Seven quantum particles joined as a network of 14 bonds: bounds from springs

Seven distinguishable particles of mass 1 move in the two-dimensional continuum at zero total momentum. They are bonded along 14, 15, 17, 25, 26, 27, 35, 36, 37, 45, 46, 47, 57, 67, and H = Σpᵢ²/2mᵢ + Σ_bonds v(r), with ħ = 1. Bound the ground-state energy E for v = ln r and v = r⁶.

Bounds are rounded outwards (lower ones down, upper ones up), and the constants in their formulas in the safe direction. Percentages come from the printed numbers.

If the kinetic energy is at least Σap², with each p conjugate to its bond, then E is at least the sum of the lowest levels e(a) of ap² + v. The naive split divides each particle's 1/2m equally among its bonds. Any springs kr²/2 on the bonds give a split that wastes nothing: if their ground state has ⟨r²⟩ = D on a bond, then a = kD²/2 and p = Σₗ⟨rₗ·r⟩pₗ/⟨r²⟩ (optimized Hall–Post). In the tables D, a and e are rounded down in turn, and sums count each bond of a row. For k = 1 the normal modes' z = ω² solve (z − 3)(z − 4)(z − 5)(z − 7)(z² − 9z + 16) = 0, and are 2.44, 3, 4, 5, 6.56, 7, so Σω = ΣD ≈ 12.74.
bonds | naive a | D | a
14 | 1/6 + 1/8 = 7/24 | 0.95863 | 0.45948
15 | 1/6 + 1/10 = 4/15 | 0.93228 | 0.43457
17 | 1/6 + 1/12 = 1/4 | 0.91275 | 0.41655
25, 35 | 1/6 + 1/10 = 4/15 | 0.94618 | 0.44762
26, 36 | 1/6 + 1/8 = 7/24 | 0.97253 | 0.47290
27, 37 | 1/6 + 1/12 = 1/4 | 0.90772 | 0.41197
45 | 1/8 + 1/10 = 9/40 | 0.87522 | 0.38300
46 | 1/8 + 1/8 = 1/4 | 0.93228 | 0.43457
47 | 1/8 + 1/12 = 5/24 | 0.84069 | 0.35337
57 | 1/10 + 1/12 = 11/60 | 0.79148 | 0.31322
67 | 1/8 + 1/12 = 5/24 | 0.84069 | 0.35337

For v = ln r, scaling gives e(a) ≥ 0.526508 + (ln a)/2. The best springs obey k ∝ 1/D, solved by iteration (0.06 s) and rounded.
bond | naive e | e at k = 1 | tuned k | D | a | e
14 | −0.0896 | 0.13767 | 0.79 | 1.05462 | 0.43932 | 0.11524
15 | −0.1344 | 0.10980 | 0.82 | 1.02007 | 0.42662 | 0.10057
17 | −0.1667 | 0.08863 | 0.84 | 0.99190 | 0.41322 | 0.08462
25 (×2) | −0.1344 | 0.12460 | 0.8 | 1.04251 | 0.43473 | 0.10999
26 (×2) | −0.0896 | 0.15207 | 0.77 | 1.08463 | 0.45292 | 0.13048
27 (×2) | −0.1667 | 0.08310 | 0.84 | 0.99148 | 0.41287 | 0.08419
45 | −0.2194 | 0.04664 | 0.89 | 0.93873 | 0.39214 | 0.05843
46 | −0.1667 | 0.10980 | 0.82 | 1.01660 | 0.42372 | 0.09716
47 | −0.2578 | 0.00638 | 0.94 | 0.89202 | 0.37397 | 0.03471
57 | −0.3218 | −0.05392 | 1 | 0.83628 | 0.34968 | 0.00113
67 | −0.2578 | 0.00638 | 0.92 | 0.90542 | 0.37710 | 0.03888
Summing over bonds gives E ≥ −2.3956 (naive), 1.17092 (k = 1) and 1.18006 (tuned k). Parabolas α + 1.44 kr²/2 that touch v lie above it, so envelope theory gives Σα + Σω ≤ −8.3592 + 11.6838 × √1.44, and E ≤ 5.6614. A Gaussian with variances sD has ⟨H⟩ ≤ 2.9210/s + 7 ln s + 0.73875, so E ≤ 1.6209 at s = 0.417. Write it as exp(−ρ²/4s). Any function of this hyperradius ρ sees at most −0.97367∇² + 14 ln ρ − 16.056 in 12 dimensions, the operator that reproduces those terms, so E ≤ 1.5259.
Thus 1.18006 ≤ E ≤ 1.5259. Relative to ⟨T⟩ = 7, the three splits fall short by 56%, 5.1% and 4.9%, and the envelope misses by 59%. Tuning the springs closes 3% of the gap left at k = 1.

For v = r⁶, scaling gives e(a) ≥ 2.60938 a^(3/4). The best springs obey k ∝ D², solved by iteration (0.06 s) and rounded.
bond | naive e | e at k = 1 | tuned k | D | a | e
14 | 1.035 | 1.4562 | 0.99 | 0.98672 | 0.48194 | 1.5093
15 | 0.968 | 1.3966 | 0.95 | 0.96698 | 0.44414 | 1.4196
17 | 0.922 | 1.3529 | 0.92 | 0.95610 | 0.42049 | 1.3625
25 (×2) | 0.968 | 1.4279 | 0.97 | 0.97677 | 0.46272 | 1.4639
26 (×2) | 1.035 | 1.4880 | 1 | 0.99333 | 0.49335 | 1.5360
27 (×2) | 0.922 | 1.3417 | 0.91 | 0.95004 | 0.41067 | 1.3386
45 | 0.852 | 1.2703 | 0.87 | 0.92568 | 0.37274 | 1.2447
46 | 0.922 | 1.3966 | 0.95 | 0.97085 | 0.44771 | 1.4281
47 | 0.804 | 1.1959 | 0.82 | 0.90131 | 0.33306 | 1.1440
57 | 0.731 | 1.0925 | 0.74 | 0.85499 | 0.27047 | 0.9786
67 | 0.804 | 1.1959 | 0.81 | 0.89349 | 0.32332 | 1.1188
Summing over bonds gives E ≥ 12.888 (naive), 18.8721 (k = 1) and 18.8826 (tuned k). Parabolas α + 2.43 kr²/2 that touch v lie below it, so envelope theory gives Σα + Σω ≥ −6.334 + 12.208 × √2.43, and E ≥ 12.696. A Gaussian with variances sD has ⟨H⟩ ≤ 3.0523/s + 578.73 s³, so E ≤ 19.876 at s = 0.205. Functions of its hyperradius see at most −1.0175∇² + 0.21531 ρ⁶ in 12 dimensions, so E ≤ 19.541.
Thus 18.8826 ≤ E ≤ 19.541. Relative to the best upper bound, the three splits fall short by 34%, 3.4% and 3.4%, and the envelope misses by 35%. Tuning the springs closes 2% of the gap left at k = 1.